Exactly solvable pieces for the spin-3/2 Heisenberg model on the rectangular lattice, J = (1, 1/3)

Spins 3/2 sit on the infinite rectangular lattice (a square lattice of coupled chains). Its 2D cell has one site (A), and A(1,0) is A shifted by (1,0) cells. Each cell's two bonds form two symmetry classes:
class 1, J₁ = 1: A–A(1,0) (making chains)
class 2, J₂ = 1/3: A–A(0,1) (making chains)
H = Σ J Sᵢ·Sⱼ counts each bond once, with ħ = 1. Bound the ground-state energy per site, e.

Decimal bounds are rounded outwards (lower ones down, upper ones up). Gaps and percentages come from the printed numbers.

Let cₖ be the mean of ⟨S·S⟩ over class k. The classes have 1 and 1 bonds per site, so e = c₁ + (1/3)c₂. An operator inequality on a small piece, averaged over its symmetry copies, constrains c₁ and c₂ in any state. Minimizing e under such constraints gives a lower bound. A piece's sites are numbered as listed, and a sum of spins shares its letter with its quantum number.

Single bonds allow −15/4 ≤ c₁, c₂ ≤ 9/4, so e ≥ −5, with the optimum c = (−15/4, −15/4).

Stars.
(a) On the two-arm star {A, A(1,0), A(−1,0)}, K = S₂+S₃ and T = S₁+K give S₁·K = (1/2)T(T+1) − (1/2)K(K+1) − 15/8, with minimum −6 at (K, T) = (3, 3/2) (next −9/2 at (2, 1/2), then −7/2 at (3, 5/2)). Its two bonds of class 1 give 2c₁ ≥ −6, which the last optimum's −15/2 violates.
(b) On the three-arm star {A, A(1,0), A(−1,0), A(0,1)}, K = S₂+S₃+S₄ and T = S₁+K give S₁·K = (1/2)T(T+1) − (1/2)K(K+1) − 15/8, with minimum −33/4 at (K, T) = (9/2, 3) (next −27/4 at (7/2, 2), then −21/4 at (5/2, 1)). Its bonds 1–2, 1–3 (class 1) and 1–4 (class 2) give 2c₁ + c₂ ≥ −33/4, which the last optimum's −45/4 violates.
By (a) and (b), e = (1/6)(2c₁) + (1/3)(2c₁ + c₂) ≥ −1 − 11/4 = −15/4, now at c = (−3, −9/4).

Complete multipartite pieces.
(c) On the square {A, A(1,1), A(1,0), A(0,1)} (opposite corners first), K = S₁+S₂, L = S₃+S₄ and T = K+L give K·L = (1/2)T(T+1) − (1/2)L(L+1) − (1/2)K(K+1), with minimum −12 at (K, L, T) = (3, 3, 0) (next −11 at (3, 3, 1)). Its bonds 1–3, 2–4 (class 1) and 1–4, 2–3 (class 2) give 2c₁ + 2c₂ ≥ −12, which the last optimum's −21/2 satisfies.
They gain nothing, as c = (−3, −9/4) still satisfies the one inequality kept for these pieces.

Trial states give upper bounds.
Put A up, reversing with each step along the first or second axis. Then 1 of 1 and 1 of 1 bonds are antiparallel, so c = (−9/4, −9/4) and e ≤ −3.
On each antiparallel bond of class 1, with i up and j down, now apply exp(−2iθ SˣᵢSʸⱼ), and write s = sin θ, u = cos θ. These gates commute, and a partner of spin S shortens a site's mean spin by u^(2S). Summing 2S over a site's partners gives m = 6. With g = uᵐ⁻¹, a gated bond's ⟨S·S⟩ is multiplied by gᵢgⱼ + s(gᵢ + gⱼ), and any other's by u^(2S) for each partner that its ends don't share:
  c₁ = −(9/4)u¹⁰ − (9/2)su⁵
  c₂ = −(9/4)u¹²
At s = 0.13, c ≈ (−2.62679, −2.03127) and e ≤ −3.3038.

Each row keeps the pieces above it, except in the last column. Gaps run from the exact fractions above to the −3.3038 of the gated state, relative to its magnitude.
pieces added | inequalities kept for these pieces (the strongest for each left side) | e ≥ | gap | e ≥ from these and single bonds
single bonds | 4 | −5.0000 | 51% | −5.0000
stars | 5 | −3.7500 | 14% | −3.7500
complete multipartite pieces | 1 | −3.7500 | 14% | −4.5000
The last column also rests on:
  for complete multipartite pieces, e = (2/3)c₁ + (1/6)(2c₁ + 2c₂) ≥ −5/2 − 2 = −9/2
Of the inequalities kept in all rows together, three aren't printed above, as no bound in the table needs them.

So −3.7500 ≤ e ≤ −3.3038. The gated state leaves slack 0.7464 in (a) and 0.9652 in (b). Multiplied by 1/6 and 1/3, that is 28% and 72% of the gap of 0.4462. With e ≤ −3.3038, the inequalities above force −3.000 ≤ c₁ ≤ −2.053; c₂ ≤ −0.911.

Varying J₂ alone also uses:
  c₁ + 2c₂ ≥ −33/4, from equal weights on the three-arm star {A, A(1,0), A(0,1), A(0,−1)}
  2c₁ + 2c₂ ≥ −21/2, from equal weights on the four-arm star {A, A(1,0), A(−1,0), A(0,1), A(0,−1)}
The bound is then a broken line:
J₂ | optimal c | e ≥
0 to 1 | (−3, −9/4) | −3 − (9/4)J₂
1 to 2 | (−9/4, −3) | −9/4 − 3J₂